Building the Kantorovich potential of three electrons on 10 sites of a square lattice

A finite lattice model has three electrons, at most two per site. The sites are A (2,0), B (0,1), C (1,1), D (2,1), E (1,2), F (2,2), G (3,2), H (1,3), J (2,3), K (3,3):

      A
  B C D
    E F G
    H J K

The Coulomb pair energy 60/r is rounded to w = 60, 42, 30, 27, 21, 20, 19, 17 at squared distances r² = 1, 2, 4, 5, 8, 9, 10, 13. A pair on one site has w = 120. The mean occupations are ρ = A 0.2, B 0.2, C 0.2, D 0.6, E 0.2, F 0.4, G 0.2, H 0.2, J 0.6, K 0.2. A plan is a mixture of configurations (lists of occupied sites) with these means, and V is the least mean repulsion of any plan. No quantum state with these occupations has less.

The pair energies are
    A   B   C   D   E   F   G   H   J   K
A 120  27  42  60  27  30  27  19  20  19
B     120  60  30  42  27  19  27  21  17
C         120  60  60  42  27  30  27  21
D             120  42  60  42  27  30  27
E                 120  60  30  60  42  27
F                     120  60  42  60  42
G                         120  27  42  60
H                             120  60  30
J                                 120  60
K                                     120

Given any potential u on the sites, call a configuration's repulsion minus its sum of u its net energy. If c is the lowest of the 210 net energies, averaging gives V ≥ c + Σ u_i ρ_i. Start from u = 0. The lowest configuration is ABK, so V ≥ c = 27 + 19 + 17 = 63.

If every lowest configuration has at most k electrons in a set S, but ρ(S) > k, raising u on S by δ gains δ(ρ(S) − k), until a fuller configuration ties. Each step scans many sets for an S with a large gain. It lists the configurations that are lowest, then one that ties with them soonest and its present net energy.
1. S = CDEFG has ρ = 1.6 but gets none from ABK. ABG has 1 there, at 73, so δ = 10. Now u = (0, 0, 10, 10, 10, 10, 10, 0, 0, 0), c = 63, V ≥ 79.
2. S = CDEFJ has ρ = 2 but gets at most 1 from ABG, ABK, AEK, AGH, BGH. BDJ has 2 there, at 81 − 10 = 71, so δ = 8. Now u = (0, 0, 18, 18, 18, 18, 10, 0, 8, 0), c = 55, V ≥ 87.
3. S = F has ρ = 0.4 but gets none from AEK, BDJ. ABF has 1 there, at 84 − 18 = 66, so δ = 11. Now u = (0, 0, 18, 18, 18, 29, 10, 0, 8, 0), c = 55, V ≥ 91.4.
4. S = EFHJ has ρ = 1.4 but gets 1 from ABF, AEK, BDJ. AFH has 2 there, at 91 − 29 = 62, so δ = 7. Now u = (0, 0, 18, 18, 25, 36, 10, 7, 15, 0), c = 48, V ≥ 94.2.
5. S = DFG has ρ = 1.2 but gets at most 1 from ABF, AEK, AFH, BDJ. BFG has 2 there, at 106 − 36 − 10 = 60, so δ = 12. Now u = (0, 0, 18, 30, 25, 48, 22, 7, 15, 0), c = 36, V ≥ 96.6.
6. S = EFJ has ρ = 1.2 but gets 1 from ABF, AFH, BDJ, BFG. AEF has 2 there, at 117 − 25 − 48 = 44, so δ = 8. Now u = (0, 0, 18, 30, 33, 56, 22, 7, 23, 0), c = 28, V ≥ 98.2.
7. S = DFGHJK has ρ = 2.2 but gets at most 2 from ABF, AEF, AFH, BDJ, BFG, DEJ. DFH has 3 there, at 129 − 30 − 56 − 7 = 36, so δ = 8. Now u = (0, 0, 18, 38, 33, 64, 30, 15, 31, 8), c = 12, V ≥ 99.8.
8. S = ACDFGJK has ρ = 2.4 but gets 2 from AFH, BDJ, BFG, DEJ, DFH. AFJ has 3 there, at 110 − 64 − 31 = 15, so δ = 3. Now u = (3, 0, 21, 41, 33, 67, 33, 15, 34, 11), c = 6, V ≥ 101.

The lowest configurations can now be mixed into ρ, and such a plan attains the bound:
probability | configuration | repulsion | sum of u
0.2 | AFH | 30 + 19 + 42 = 91 | 85
0.2 | BDJ | 30 + 21 + 30 = 81 | 75
0.2 | CFK | 42 + 21 + 42 = 105 | 99
0.2 | DEJ | 42 + 30 + 42 = 114 | 108
0.2 | DGJ | 42 + 30 + 42 = 114 | 108
Hence V = 0.2·91 + 0.2·81 + 0.2·105 + 0.2·114 + 0.2·114 = 101, which is 127.56 below the mean field, ½Σ_ij w_ij ρ_i ρ_j = 228.56. Relative to that 127.56, the gap was 30% initially, 11% after step 2, 5.3% after step 4, 2.2% after step 6 and 0.94% after step 7.